LiHe⁴⁺ at a bond length of 0.4 in a spheroidal cavity: a lower bound from the local energy, built term by term

An electron moves around two fixed nuclei on the z axis: A, of charge 3, at z = −0.2, and B, of charge 2, at z = 0.2. Its distances are a from A and b from B. A hard wall confines it to a + b ≤ 1.6. E is the ground-state energy. In atomic units, without the constant Coulomb energy between A and B,
  H = −∇²/2 + V, with V = −3/a − 2/b.
A large variational calculation gives E ≈ −7.9654 (computed). The task is to prove a lower bound without a basis set.

Use the prolate spheroidal coordinates λ = 5(a + b)/2 and μ = 5(a − b)/2, and let p = λ² − μ², so that 1 ≤ λ ≤ 4, −1 ≤ μ ≤ 1 and V = 5μ/p − 25λ/p. The lowest state is unique and has no nodes, so it is a function of λ and μ. With Δ = ∇²,
  |∇λ|² = 25(λ² − 1)/p, |∇μ|² = 25(1 − μ²)/p, ∇λ·∇μ = 0, Δλ = 50λ/p, Δμ = −50μ/p.

The local energy of φ = exp(−S) is
  W = Hφ/φ = V + ΔS/2 − |∇S|²/2.
For any state ψ of this form, integration by parts gives ⟨ψ|H − W|ψ⟩ = ∫|∇ψ − ψ∇φ/φ|²/2 ≥ 0, so E ≥ inf W (Barta's inequality). Here S must be finite inside the region. It may have cusps, but no kink across a surface, which would add a delta function to W. W is concave in the coefficients of S, so optimizing them is a convex problem with one constraint for each configuration, and only a few constraints are active. Adding a multiple of f to S changes W at the rate Δf/2 − ∇S·∇f. It can raise the best bound by at most its coefficient times the sum of these rates, weighted by the active constraints' Lagrange multipliers. Limits are for ε → 0⁺. Where W diverges, the constraint is that its leading coefficient is not negative, and the rates are those of that coefficient. The rates use the printed coefficients. Multipliers and optimized values are only computed. The multipliers add up to 1, apart from those where W diverges, and negligible ones are left out. “Proved” means that W ≥ the bound, with its denominators cleared, was verified rigorously for all configurations by Bernstein subdivision. Proved bounds are rounded down, and the gaps and their percentages come from the bounds and E as printed.

Start with S = αλ + βμ + γ ln(4 − λ), for which
  W = −25β²(1 − μ²)/(2p) + 25(α − 1)λ/p + 5(1 − 5β)μ/p − 25γλ/(p(4 − λ)) − 25γ(λ² − 1)/(2p(4 − λ)²) − 25(α − γ/(4 − λ))²(λ² − 1)/(2p).
With γ = −0.2, β = 0.2 and α = 0.94, E ≥ −12.5 is proved, which leaves a gap of 4.5 to the computed E.
At the optimum, the active constraints are:
  (1) λ = 2.8, μ = 1 (on the axis, 0.36 from B): multiplier 0.9993
  (2) λ = 3, μ = −1 (on the axis, 0.40 from A): multiplier 0.0007
  (3) λ = 1, μ = ε − 1 (at A): εW → 25α/2 + 25β/2 − 25γ/6 − 15, multiplier 0.84
  (4) λ = 1 + ε, μ = 1 (at B): εW → 25α/2 − 25β/2 − 25γ/6 − 10, multiplier 0.55
Constraint (1) lies on μ = 1, where
  W = −25γλ/((4 − λ)(λ² − 1)) − 25γ/(2(4 − λ)²) + 5(1 − 5β)/(λ² − 1) + 25(α − 1)λ/(λ² − 1) − 25(α − γ/(4 − λ))²/2.

Each new term comes from a scan of simple ones, with constants sized from the variational wave function. Every candidate in turn is added, with all the coefficients roughly optimized, and one is picked by how much of the gap it closes, with a penalty for a long Δf. The other candidates shown are sampled afterwards, favouring those that gain, but leaving out any that beat it or nearly tie. Pairs of the candidates shown are tried too, though some may be skipped. A pair is kept only if it looks clearly better than those tried that include the term picked and have no tiny coefficient. The search also tries dropping a term that it added earlier, or changing any constant in it. These tries are reported only when they are adopted.

Round 1. About 55 candidates are tried for a term δf, including these:
  f = μ², Δf = 50(1 − 3μ²)/p.
  f = λμ, Δf = 0.
  f = μ²/(5 + λ), Δf = (50(1 − 3μ²)/(5 + λ) − 50λμ²/(5 + λ)² + 50μ²(λ² − 1)/(5 + λ)³)/p.
  f = ln(1 + λ²), Δf = (50(3λ² − 1)/(1 + λ²) + 100(λ² − λ⁴)/(1 + λ²)²)/p.
  f = ln(1 + μ²), Δf = (50(1 − 3μ²)/(1 + μ²) + 100(μ⁴ − μ²)/(1 + μ²)²)/p.
  f = 1/(4 + μ), Δf = (50μ/(4 + μ)² + 50(1 − μ²)/(4 + μ)³)/p.
  f = μ/λ, Δf = −50(μ/λ³ + μ/λ)/p.
With all the coefficients optimized again:
  f | rates at (1), (2), (3), (4) | weighted sum | best δ | bound
  μ² | −7.3, −6.3, −25, −25 | −42 | −0.11 | −8.4
  λμ | −28, 29, 0, 0 | −28 | no gain (meaning under about 1% of what is left to gain)
  μ²/(5 + λ) | −0.60, −0.43, −4.5, −4.5 | −6.9 | −0.62 | −8.5
  ln(1 + λ²) | −13.2, −13.5, 12.5, 12.5 | 4.2 | 0.28 | −11.7
  ln(1 + μ²) | −3.7, −3.1, −13, −13 | −22 | −0.17 | −8.9
  1/(4 + μ) | 0.15, −0.35, −1.4, 0.5 | −0.75 | −6.7 | −8.9
  μ/λ | 2.1, −2.0, 25, −25 | 9.3 | no gain
Keep μ², so that S = αλ + βμ + γ ln(4 − λ) + δμ².
With δ = −0.106, γ = −0.7, β = 0.218 and α = 0.574, E ≥ −8.38 is proved, which leaves a gap of 0.41.
At the optimum, the active constraints are:
  (1) λ = 1.2, μ = −0.5 (0.14 from A): multiplier 0.49
  (2) λ = 2.87, μ = 1 (on the axis, 0.37 from B): multiplier 0.49
  (3) λ = 1.2, μ = 1 (on the axis, 0.040 from B): multiplier 0.02

Round 2. About 50 candidates are tried for a term ηf, including these:
  f = μ²/(5 + λ).
  f = λ⁴, Δf = 100(5λ⁴ − 3λ²)/p.
  f = ln(2 − μ), Δf = (50μ/(2 − μ) − 25(1 − μ²)/(2 − μ)²)/p.
  f = λ³, Δf = 150(2λ³ − λ)/p.
  f = ln(6 − λ), Δf = (25(1 − λ²)/(6 − λ)² − 50λ/(6 − λ))/p.
With all the coefficients optimized again:
  f | rates at (1), (2), (3) | weighted sum | best η | bound
  μ²/(5 + λ) | 1.57, −0.505, −19.5 | 0.13 | no gain
  λ⁴ | 200, −650, 540 | −210 | −0.0013 | −8.20
  ln(2 − μ) | −3.4, 3.5, 57 | 1.2 | 0.16 | −8.28
  λ³ | 110, −280, 300 | −77 | −0.0045 | −8.13
  ln(6 − λ) | −3.9, 5.1, −10 | 0.39 | 0.91 | −8.15
Keep λ³, so that S = αλ + βμ + γ ln(4 − λ) + δμ² + ηλ³.
With η = −0.0045, δ = −0.103, γ = −0.99, β = 0.217 and α = 0.502, E ≥ −8.139 is proved, which leaves a gap of 0.17.
At the optimum, the active constraints are:
  (1) λ = 1.55, μ = −0.49 (0.21 from A): multiplier 0.77
  (2) λ = 1.54, μ = 1 (on the axis, 0.11 from B): multiplier 0.13
  (3) λ = 3.34, μ = −0.5 (0.57 from A): multiplier 0.1

Round 3. About 45 candidates are tried for a term ζf, including these:
  f = ln(5 + λ − μ), Δf = (50(λ + μ)/(5 + λ − μ) + 25(μ² − λ²)/(5 + λ − μ)²)/p.
  f = ln(10 + λ² − μ²), Δf = (100(λ² − μ² − λ⁴ + μ⁴)/(10 + λ² − μ²)² − 50(2 − 3λ² − 3μ²)/(10 + λ² − μ²))/p.
  f = 1/(4 + μ).
  f = ln(1.2 − μ²), Δf = (50(3μ² − 1)/(1.2 − μ²) + 100(μ⁴ − μ²)/(1.2 − μ²)²)/p.
  f = ln(10 + λ²), Δf = (50(3λ² − 1)/(10 + λ²) + 100(λ² − λ⁴)/(10 + λ²)²)/p.
  f = μ²/λ, Δf = 50(1/λ − μ²/λ³ − 3μ²/λ)/p.
With all the coefficients optimized again:
  f | rates at (1), (2), (3) | weighted sum | best ζ | bound
  ln(5 + λ − μ) | −0.127, 4.01, −4.24 | −0.00049 | no gain
  ln(10 + λ² − μ²) | 1.2, 6.2, −11 | 0.63 | 0.067 | −8.103
  1/(4 + μ) | −0.030, 0.73, −0.0086 | 0.071 | 1.7 | −8.029
  ln(1.2 − μ²) | −11, 180, −2.1 | 15 | 0.0011 | −8.123
  ln(10 + λ²) | 1.7, 2.8, −11 | 0.57 | 0.088 | −8.088
  μ²/λ | 4.5, −19, 1.3 | 1.1 | 0.0049 | −8.127
Keep 1/(4 + μ), so that S = αλ + βμ + γ ln(4 − λ) + δμ² + ηλ³ + ζ/(4 + μ).
With ζ = 1.7, η = −0.0043, δ = −0.1278, γ = −0.984, β = 0.328 and α = 0.4998, E ≥ −8.033 is proved, which leaves a gap of 0.068.
At the optimum, the active constraints are:
  (1) λ = 1.55, μ = −0.27 (0.26 from A): multiplier 0.6494
  (2) λ = 1.54, μ = 0.85 (0.14 from B): multiplier 0.14
  (3) λ = 1.56, μ = −1 (on the axis, 0.11 from A): multiplier 0.11
  (4) λ = 3.34, μ = 0.85 (0.50 from B): multiplier 0.1
  (5) λ = 3.3, μ = −0.3 (0.60 from A): multiplier 0.0006
Constraint (3) lies on μ = −1, where
  W = 75ηλ − 25γλ/((4 − λ)(λ² − 1)) − 25γ/(2(4 − λ)²) + 5(45β − 90δ − 5ζ − 9)/(9(λ² − 1)) + 25(α − 1)λ/(λ² − 1) + 75ηλ³/(λ² − 1) − 25(α + 3ηλ² − γ/(4 − λ))²/2.

Round 4. About 40 candidates are tried for a term κf, including these:
  f = μ/λ.
  f = μ⁴, Δf = 100(3μ² − 5μ⁴)/p.
  f = 1/λ, Δf = −50/(λ³p).
  f = ln(0.5 + λ − μ), Δf = (50(λ + μ)/(0.5 + λ − μ) + 25(μ² − λ²)/(0.5 + λ − μ)²)/p.
  f = ln(λ), Δf = 25(1/λ² + 1)/p.
  f = ln(1.5 − μ²), Δf = (50(3μ² − 1)/(1.5 − μ²) + 100(μ⁴ − μ²)/(1.5 − μ²)²)/p.
With all the coefficients optimized again:
  f | rates at (1), (2), (3), (4), (5) | weighted sum | best κ | bound
  μ/λ | −0.59, −5.5, 6.8, 2.8, −1.1 | −0.13 | no gain
  μ⁴ | 4.3, −14, −70, −2.2, 1.1 | −7.1 | −0.00078 | −8.026
  1/λ | 2.6, 3.5, 4.4, 4.0, 3.6 | 3.1 | 0.014 | −7.989
  ln(0.5 + λ − μ) | −0.87, 6.6, −5.3, −13, −8.8 | −1.5 | −0.0038 | −8.026
  ln(λ) | −0.85, −0.96, −1.7, −12, −11 | −2.1 | −0.024 | −7.981
  ln(1.5 − μ²) | −7.6, 13, 70, 2.1, −1.6 | 4.8 | 0.0020 | −8.024
Keep ln(λ), so that S = αλ + βμ + γ ln(4 − λ) + δμ² + ηλ³ + ζ/(4 + μ) + κ ln(λ).
With κ = −0.024, ζ = 1.7, η = −0.00493, δ = −0.1272, γ = −0.998, β = 0.32807 and α = 0.51255, E ≥ −7.9812 is proved, which leaves a gap of 0.016.
At the optimum, the active constraints are:
  (1) λ = 1.76, μ = −0.27 (0.30 from A): multiplier 0.6888
  (2) λ = 1.77, μ = −1 (on the axis, 0.15 from A): multiplier 0.15
  (3) λ = 3.38, μ = −1 (on the axis, 0.48 from A): multiplier 0.07
  (4) λ = 1, μ = −0.27 (between A and B, 0.15 from A): multiplier 0.07
  (5) λ = 1, μ = 0.86 (between A and B, 0.028 from B): multiplier 0.02
  (6) λ = 3.4, μ = −0.3 (0.62 from A): multiplier 0.001
  (7) λ = 3.4, μ = 1 (on the axis, 0.48 from B): multiplier 0.0002
Constraint (4) lies on λ = 1, where
  W = 25δ + 25(3α − γ + 9η + 3κ − 3)/(3(1 − μ²)) + 5(1 − 5β)μ/(1 − μ²) − 50δμ²/(1 − μ²) + 25ζμ/((1 − μ²)(4 + μ)²) + 25ζ/(4 + μ)³ − 25(β + 2δμ − ζ/(4 + μ)²)²/2.

Round 5. About 35 candidates are tried for a term νf, including these:
  f = ln(1 + μ²).
  f = ln(1.5 − μ²).
  f = 1/(2 + μ), Δf = (50μ/(2 + μ)² + 50(1 − μ²)/(2 + μ)³)/p.
  f = λμ.
  f = ln(2 + λ + μ), Δf = (50(λ − μ)/(2 + λ + μ) + 25(μ² − λ²)/(2 + λ + μ)²)/p.
With all the coefficients optimized again:
  f | best ν | bound
  ln(1 + μ²) | 0.0019 | −7.9794
  ln(1.5 − μ²) | 0.0019 | −7.9757
  1/(2 + μ) | −0.029 | −7.9725
  λμ | no gain
  ln(2 + λ + μ) | no gain
Keep 1/(2 + μ), so that S = αλ + βμ + γ ln(4 − λ) + δμ² + ηλ³ + ζ/(4 + μ) + κ ln(λ) + ν/(2 + μ).
With ν = −0.03, κ = −0.024, ζ = 2.4, η = −0.0049, δ = −0.134, γ = −0.9971, β = 0.36334 and α = 0.51224, E ≥ −7.9728 is proved, which leaves a gap of 0.0074.

In all, S = 0.51224λ + 0.36334μ − 0.9971 ln(4 − λ) − 0.134μ² − 0.0049λ³ + 2.4/(4 + μ) − 0.024 ln(λ) − 0.03/(2 + μ)
gives E ≥ −7.9728. The gap is 0.16% of the first one. Optimized, all the terms give −7.9725, and leaving out one that was added earlier would give:
  without μ²: −8.24
  without λ³: −8.20
  without 1/(4 + μ): −8.013
  without ln(λ): −8.021